Two fermions and an impurity in a one-dimensional trap

Two identical fermions A of mass 6 and an atom B of mass 1 move on a continuous line, each in a harmonic trap with ħ = ω = 1. Pairs repel by gδ(x − x′), with g(AB) = 2. E is the lowest level of odd parity of the internal motion, without the centre of mass's ½.

Bounds are rounded outwards (lower ones down, upper ones up). Gaps come from the printed numbers.

In mass-scaled coordinates this is a plane oscillator, where a pair of reduced mass μ makes a δ line of strength γ = g√μ: 2√(6/7) = 1.8516 for AB. Each ordering fills a wedge of angle φ, with cos²φ = 3 × (6/7)/6² = 1/14 (74.50°) for AAB and cos²φ = (6/7) × (6/7)/1² = 36/49 (31.00°) for ABA. Free levels are 2, 4, 4, 6, 6, 6, 8, 8, …, and hard cores on all three pairs give 1 + 180°/74.50° in AAB, so 2 ≤ E ≤ 3.417.

In the free state with (0, 1) quanta along and across AA, √π V = 2 × 1.8516 × 13/14 ≈ 3.439, so first order estimates 2 + 3.439/√π = 3.940, beyond even the hard-core value.

Weinstein weakens each line by letting it act on only n Hermite modes. With G their free resolvent, each negative eigenvalue of 1/γ + G(ε) is a level lifted above ε. Take ε = 2.97 and the mode x exp(−x²/2), which leaves 1.47 for the motion across. On one line G = Γ(−0.485)/2Γ(0.015) = −0.0269. Between lines whose directions differ by θ, √π G = Σⱼ C(2j, j) 4⁻ʲ cos²ʲ⁻¹θ (cos²θ − 2j sin²θ)/(2j + 2 − ε):
AB and the other AB, θ = 180° − 31.00°: −√(36/49) × [−1/0.97 + (5/49)/1.03 − (216/2401)/3.03 − (2430/16807)/5.03 − 0.150/7.03 + …], so the whole series gives G = 0.5142.
On the normalized difference of the AB modes, 1/γ + G = 0.5401 − 0.0269 − 0.5142 ≈ −0.0010. Of one free level under 2.97, none can stay, so E ≥ 2.97. At 3.02, 0.070 lifts zero of one, too few.

Rayleigh–Ritz with polynomials in each wedge's polar coordinates gives upper bounds. Gaps are relative to the shift from 2, about 0.988.
n | trial functions | lower | upper | gap | time
1 | 4 | 2.97 | 3.28 | 31% | 30 ms
2 | 12 | 2.9870 | 2.9926 | 0.57% | 40 ms
4 | 40 | 2.98818 | 2.98835 | 0.017% | 50 ms
8 | 84 | 2.988315 | 2.988339 | 0.0024% | 90 ms
16 | 180 | 2.9883345 | 2.9883384 | 0.00039% | 0.19 s
32 | 288 | 2.98833764 | 2.98833830 | 6.7×10⁻⁵% | 0.55 s
So 2.98833764 ≤ E ≤ 2.98833830.

The same methods enclose the other low levels of this symmetry.
level | free | bounds (lower at n = 8) | all cores hard
second | 4 | [4.672638, 4.672658] | 3 + 180°/74.50° ≈ 5.416 in AAB
third | 4 | [4.981335, 4.981403] | 1 + 360°/74.50° ≈ 5.832 in AAB
fourth | 6 | [6.055742, 6.055743] | 1 + 180°/31.00° ≈ 6.806 in ABA
fifth | 6 | [6.581673, 6.581728] | 5 + 180°/74.50° ≈ 7.416 in AAB
sixth | 6 | [6.95442, 6.95460] | 3 + 360°/74.50° ≈ 7.832 in AAB

Scaling all couplings:
g(AB) | lower at n = 16 | upper
0.2 | 2.1813139 | 2.1813140
1 | 2.6856349 | 2.6856365
4 | 3.2021095 | 3.2021149
20 | 3.3763699 | 3.3763765